Testing a local energy with a kink for a quartic potential on the line

A particle on the line has H = −d²/dx² + V with V = 9x⁴ (ħ²/2m = 1). E₀ is its lowest energy. It is claimed that ξ = exp(|x|/2 − 7x²/5 − 4|x|³/15) has Hξ/ξ ≥ C = 51/20 for x ≠ 0, and hence that E₀ ≥ C. Check the argument and its conclusion.

Bounds are rounded outwards (lower ones down, upper ones up). Gaps and percentages come from the rounded numbers as printed.

The ground state has no node, so work among even states. By symmetry all formulas are written for x > 0.

With W = −ξ′/ξ = 4x²/5 + 14x/5 − 1/2 and U = V + W′ − W²,
  W′ = 8x/5 + 14/5 and W² = 16x⁴/25 + 112x³/25 + 176x²/25 − 14x/5 + 1/4
  U = 209x⁴/25 − 112x³/25 − 176x²/25 + 22x/5 + 51/20
  U − 51/20 = 209x⁴/25 − 112x³/25 − 176x²/25 + 22x/5 = x(x − 2/3)²(209x/25 + 418/195) + (294/65)x(x − 55/63)² ≥ 0
so the premise is right. But W jumps from 1/2 to −1/2 at the origin, which adds −δ(x) to U. The argument proves only H + δ(x) ≥ 51/20.

The state ψ = e^(−ax²/2) has ⟨xⁿ⁺²⟩/⟨xⁿ⟩ = (n + 1)/(2a), and kinetic energy a/2. So ⟨H⟩ = a/2 + 27/(4a²), which has a minimum near a = 3.00, and a = 3 gives E₀ ≤ 3/2 + 3/4 = 9/4 = 2.25. That is less than C, so the conclusion is false.

A valid lower bound. For real W(x), integrating ‖ψ′ + Wψ‖² by parts gives H = A†A + U, with A = d/dx + W and U = V + W′ − W² (W(0) = 0 leaves no boundary term). As A†A ≥ 0, E₀ ≥ inf U, and a number lies under U if the difference can be written with no negative term. With W = bx² + ax, U = (9 − b²)x⁴ − 2abx³ − a²x² + 2bx + a, and inf U is largest near a = 1.97 and b = 1.06. For W = x² + 2x,
  W′ = 2x + 2 and W² = x⁴ + 4x³ + 4x²
  U = 8x⁴ − 4x³ − 4x² + 2x + 2
  U − 23/12 = 8x⁴ − 4x³ − 4x² + 2x + 1/12 = x(x − 5/8)²(8x + 6) + (3/8)(x − 11/24)² + 7/1536 ≥ 0
so E₀ ≥ 23/12 > 1.91.

So 1.91 ≤ E₀ ≤ 2.25, a gap of 15% of the zero-point energy. Numerically (uncertified) E₀ ≈ 2.206. On the same scale the lower bound misses it by 13%, and the upper by 2.0%. C = 2.55 lies above the numerical E₀ by 16% of that scale.